Certified bond orders and spin correlations of a C₁₂H₁₂ hydrocarbon with one hexagon in the Hubbard model

The molecule is C₁₂H₁₂, with the SMILES C=CC=CC(=C)c1ccccc1. Its 12 carbons, numbered in that order, have one π orbital each, and the 12 bonds are 1–2–3–4–5–6, 7–8–9–10–11–12, 5–7 and 7–12. The Hamiltonian is H = −t Σ hᵢⱼ + U Σ nᵢ↑nᵢ↓, where hᵢⱼ = Σσ (c†ᵢσ cⱼσ + h.c.) hops along a bond. Here t = 1 and U = 1.5, so energies are in units of t.

Consider the lowest state of this finite lattice model with 12 π electrons and total spin S = Sᶻ = 0, or the equal mixture if there are several. We bound its expectation values of 12 local operators X, such as h₁₂, n₁↑n₁↓ and S₁·S₂. A bond's order is ⟨hᵢⱼ⟩/2.

Bounds are rounded outwards (lower ones down, upper ones up). Ratios and percentages come from the printed numbers.

The Hückel levels are ±2.224, ±1.777, ±1.414, ±1, ±0.845 and ±0.423, so 12 free electrons close a shell below a gap of 0.846. Atom by atom, the frontier orbitals are (0.48, 0.20, −0.39, −0.37, 0.24, 0.56, −0.09, −0.14, 0.03, 0.15, 0.03, −0.14) at −0.423 and (0.48, −0.20, −0.39, 0.37, 0.24, −0.56, 0.09, −0.14, −0.03, 0.15, −0.03, −0.14) at 0.423. A Lanczos vector of spin 0 over 853,776 determinants shows that the lowest singlet has ⟨H⟩ ≤ −11.3983, against −10.8685 for the best determinant found, a correlation energy of 0.5298. So that singlet's ⟨X⟩ lies between the least and greatest values over all moments that obey its ceiling on ⟨H⟩, make ⟨A†B⟩ a positive semidefinite matrix, and have ⟨A†Z⟩ = 0 for Z = Σnᵢ − 12 and the total Sᶻ and S⁺. They are also invariant under spin rotations, particle–hole conjugation and the symmetry (8↔12, 9↔11). A and B run over 1, cᵢσ, nᵢ, nᵢ↑nᵢ↓, cᵢ↑cᵢ↓ and the spins Sᵢ and the families below, together with adjoints, spin-rotated images and i ↔ j.

level | added | moments | ⟨H⟩ ≥ | room under the ceiling | room/correlation energy | seconds for all X
1 | nᵢ↓cᵢ↑ on the 12 atoms | 296 | −11.6868 | 0.2885 | 54% | 2.9
2 | Sᶻᵢcⱼ↑ + S⁻ᵢcⱼ↓ on the 12 bonds | 524 | −11.5210 | 0.1227 | 23% | 9.2
3 | Sᶻᵢcₖ↑ + S⁻ᵢcₖ↓ on the 14 pairs i, k two bonds apart; c†ⱼ↓cᵢ↑cᵢ↓ on the 12 bonds; c†ᵢσ cⱼσ′ and cᵢσ cⱼσ′ on the 12 bonds | 1694 | −11.4469 | 0.0486 | 9.2% | 97
4 | stationarity conditions, ⟨[H, A†B]⟩ = 0, true of any eigenstate, for A and B of the form cᵢ↑ or nᵢ↓cᵢ↑ | 1748 | −11.4458 | 0.0475 | 9.0% | 99

Each end of each interval on ⟨X⟩ has its own verified certificate.

X | free electrons | level 1 | level 2 | level 3 | level 4 | symmetry-averaged trial state
h₁₂ | 1.746 | [0.87, 1.96] | [1.21, 1.89] | [1.398, 1.822] | [1.510, 1.722] | 1.661
h₂₃ | 0.960 | [0.28, 1.60] | [0.50, 1.39] | [0.642, 1.210] | [0.805, 1.062] | 0.918
h₃₄ | 1.592 | [0.68, 1.86] | [1.05, 1.77] | [1.277, 1.705] | [1.374, 1.605] | 1.529
h₄₅ | 0.894 | [0.23, 1.52] | [0.46, 1.32] | [0.601, 1.149] | [0.751, 1.009] | 0.863
h₅₆ | 1.620 | [0.72, 1.88] | [1.07, 1.79] | [1.262, 1.711] | [1.366, 1.617] | 1.546
h₅₇ | 0.735 | [0.11, 1.34] | [0.33, 1.14] | [0.481, 0.987] | [0.630, 0.840] | 0.718
h₁₂ − h₅₇ | 1.011 | [−0.07, 1.61] | [0.32, 1.39] | [0.562, 1.224] | [0.749, 1.046] | 0.943
n₁↑n₁↓ | 0.250 | [0.02, 0.35] | [0.075, 0.256] | [0.108, 0.220] | [0.140, 0.182] | 0.165
n₇↑n₇↓ | 0.250 | [0.08, 0.35] | [0.131, 0.279] | [0.160, 0.251] | [0.184, 0.230] | 0.208
S₁·S₂ | −0.286 | [−0.67, 0.67] | [−0.54, −0.22] | [−0.483, −0.289] | [−0.417, −0.342] | −0.394
S₁·S₃ | 0.000 | [−0.64, 0.64] | [−0.32, 0.57] | [−0.043, 0.098] | [−0.032, 0.089] | 0.040
S₅·S₇ | −0.051 | [−0.59, 0.59] | [−0.24, 0.06] | [−0.155, 0.006] | [−0.140, −0.004] | −0.063

Level 2 proves that bond 1–2 has a higher order than 5–7. Level 3 proves that the interaction lowers ⟨n₁↑n₁↓⟩ and that the interaction lowers ⟨S₁·S₂⟩. Level 4 proves that the interaction lowers ⟨n₇↑n₇↓⟩. No level proves that the spins on atoms 1 and 3 are ferromagnetically correlated, as in the trial state. Subtracting level 4's intervals of h₁₂ and h₅₇ would give [0.670, 1.092], 1.42 times as wide as bounding the difference itself. Stationarity narrows the intervals by 14% for S₁·S₃ up to 63% for n₁↑n₁↓.

A worse trial state raises the ceiling. At level 3 the interval for h₅₇ then grows like this:

ceiling raised by | room | interval | width/√room
0 | 0.0486 | [0.481, 0.987] | 2.3
0.05 | 0.0986 | [0.369, 1.087] | 2.3
0.1 | 0.1486 | [0.283, 1.162] | 2.3
0.7 | 0.7486 | [−0.308, 1.605] | 2.2

From the first row to the third, the width goes as the room to the power 0.49, near the ½ expected if the least energy at fixed ⟨X⟩ is quadratic in ⟨X⟩.